Delsarte–Yudin and Cohn–Woo three-point bounds for 14 particles on the sphere S³ with the Riesz repulsion 1/√r

N = 14 classical particles lie on the unit sphere in ℝ⁴, and r is the chord between two. The energy E sums 1/√r over all 91 pairs, and E₀ is its minimum.

Bounds are rounded outwards (lower ones down, upper ones up). The percentages that pairs and triples leave or close come from the printed bounds, and shares of the slack are rounded so that they add up.

With t = x·y = 1 − r²/2, a pair has f(t) = 1/(2 − 2t)^(1/4). The zonal polynomials of S³ are P₁ = t, P₂ = (4t² − 1)/3, P₃ = 2t³ − t, P₄ = (16t⁴ − 12t² + 1)/5, … By the addition theorem, each structure factor S_k = 1 + (1/7) Σ_pairs P_k(t) is a sum of squares. For h = Σ c_k P_k,
E = 98 c₀ − 7 h(1) + Σ_pairs (f − h) + 7 Σ_(k≥1) c_k S_k,
so E₀ ≥ 98 c₀ − 7 h(1) if h ≤ f and c₁, c₂, … ≥ 0.

Where should h touch f? The uniform moments are ⟨t^j⟩ = 0, 1/4, 0, 1/8, … If S₁ to S_m vanished, a particle's 13 partners would have Σ t^j = 14⟨t^j⟩ − 1 = −1, 5/2, −1, 3/4, … up to j = m. Rule m, the Gauss or Radau quadrature for these sums, puts w partners at each root t of a polynomial. As f's derivatives are nonnegative, its Hermite interpolant there is an h ≤ f. Each has c_k ≥ 0, and proves E₀ ≥ 7 Σ w f. The last column is the rule's own 1 + Σ w P_(m+1)(t), which no real configuration can make negative. All entries are calculated from the unrounded t and w.
m | polynomial | t (w) | f(t) | lower bound | S_(m+1)
1 | 13t + 1 | −1/13 (13) | 0.8255 | 75.11 | −3.2
2 | (t + 1)(8t − 1) | −1 (2.33), 1/8 (10.67) | 0.7071, 0.8694 | 76.467 | −2.6
3 | 6t² + 2t − 1 | −0.608 (5.18), 0.274 (7.82) | 0.7468, 0.9111 | 76.9537 | 0
The rule for m = 4 is the same. Rule 3 has S₅ = 3.1, S₆ = 1.6, S₇ = −0.52, S₈ = 0.94, S₉ = 1.1. Imposing S_k ≥ 0 up to k = 16 gives 76.9695.

For an explicit h of degree 3, round the nodes to −0.6, −0.6, 0.3, 0.3 (doubled where h is tangent). Calculated unrounded and shown to 6 decimals, f's divided differences are
order 0: 0.747674, 0.747674, 0.919323, 0.919323
order 1: 0.116824, 0.19072, 0.32833
order 2: 0.082107, 0.152899
order 3: 0.078658
h = 0.747674 + 0.116824(t + 0.6) + 0.082107(t + 0.6)² + 0.078658(t + 0.6)²(t − 0.3)
= 0.838832 + 0.215352t + 0.152899t² + 0.078658t³
= 0.877057 + 0.254681 P₁ + 0.114674 P₂ + 0.039329 P₃.
Here f − h = (t + 0.6)²(t − 0.3)² f⁽⁴⁾(ξ)/24 ≥ 0, h(1) = 1.28574 and E₀ ≥ 76.951.

Could real particles follow rule 3? Call its shells A, B. The polynomials ℓ_a = Σ ℓ_ak P_k that are 1 on shell a and 0 on the others are 0.311 − 1.1339 P₁, 0.689 + 1.1339 P₁. Sums of their products would be uniform averages, so a pair in shell c, at t, would carry 14 Σ ℓ_ak ℓ_bk P_k(t)/n_k − ℓ_a(1)δ_bc − ℓ_b(1)δ_ac triangles with the other sides a and b, where n_k = 1, 4 counts harmonics. The table uses the unrounded t and ℓ.
ab on c | Gram determinant | count
AA on A | −0.556 | 0.266
AB on A | 0.389 | 3.911
BB on A | 0.389 | 3.911
AA on B | 0.389 | 2.589
AB on B | 0.389 | 2.589
BB on B | 0.816 | 4.234
The count is positive, although a negative determinant forbids the triangle, for AA on A. About one particle, each of its B partners would see others at azimuthal cosines −0.738 (×2.589), 0.215 (×4.234), so (from the unrounded values) their structure factors on S² would start 0, 0, 0, 0.94, 3.42, 0.15, −0.28, first negative at k = 7.

For three distinct particles x, y, z let u = x·y, v = x·z, p = y·z − uv and q = (1 − u²)(1 − v²). The zonal polynomials of the azimuths about x become Q₀ = 1, Q₁ = p, Q₂ = (3p² − q)/2, Q₃ = (5p³ − 3pq)/2, Q₄ = (35p⁴ − 30p²q + 3q²)/8, Q₅ = (63p⁵ − 70p³q + 15pq²)/8, … Averaged over triples, M_k[i, j] = 12⟨u^i v^j Q_k⟩ + ⟨u^(i+j) (1 − u²)^k⟩ is positive semidefinite, by the same addition theorem, and the Gram determinant requires q ≥ p². A semidefinite program adds this up to total degree D, and interval arithmetic verifies its bound.
D | moments | nearest shells t (w) with w > 0.06, uncertified | lower bound | seconds
6 | 22 | −0.67 (3.6), −0.39 (1.9), 0.29 (7.5) | no gain | 0.3
8 | 40 | −0.67 (3.5), −0.4 (2), 0.29 (7.5) | no gain | 0.3
10 | 66 | −0.73 (1.9), −0.52 (3.3), 0.04 (1.1), 0.3 (6.7) | 76.9805 | 0.4
12 | 101 | …, −0.54 (2.7), −0.34 (0.7), 0.09 (1.2), 0.3 (6.4), 0.4 (0.1) | 76.9842 | 1.0
14 | 146 | …, −0.61 (2.2), −0.44 (1.8), 0.01 (0.8), 0.26 (3.3), 0.33 (3.7) | 76.9851 | 10
16 | 203 | …, −0.52 (2.6), −0.31 (0.5), 0.07 (1.1), 0.28 (2.9), 0.32 (3.7) | 76.9856 | 9.6
At D = 16 the partners aren't all resolved into sharp shells. Each t is a group's mean, and the rms spread about the means is 0.02.

The best of 1000 numerical descents has, numerically, 4 kinds of site (6 + 3 + 3 + 2), with t from −0.713 to 0.342. Its verified energy gives 76.9856 ≤ E₀ ≤ 77.0005. Random positions average 81.837, so the correlation energy (the amount that the upper bound saves) is 4.837. Pairs alone leave 0.64% of the correlation energy. Triples close 0% of that at D = 6, 0% at D = 8, 35.5% at D = 10, 47.4% at D = 12, 50.3% at D = 14 and 51.9% at D = 16, leaving 0.31%.

At D = 10 the gain over pairs (uncertified) falls to 12% without q ≥ p², 19% without M₁ and 13% without M₂. It stays above 95% without any one of M₀, M₃, M₄ and M₅. At D = 16, S₁ to S₇ are 0, 0, 0.011, 0.25, 2.7, 1.5, 0.097 in the relaxed optimum (where 0 means under 10⁻⁴) and 9.1×10⁻¹⁰, 0.0010, 0.071, 0.17, 2.7, 1.5, 0.11 in the trial. On the trial, the certificate's slack comes from M₂ (42%), penalized triangles (24%), M₁ (11%), M₅ (8%), M₄ (7%) and smaller terms (8%). No pair's slack can exceed the gap, so interval bounds on it show that a ground state has every r ≥ 0.46.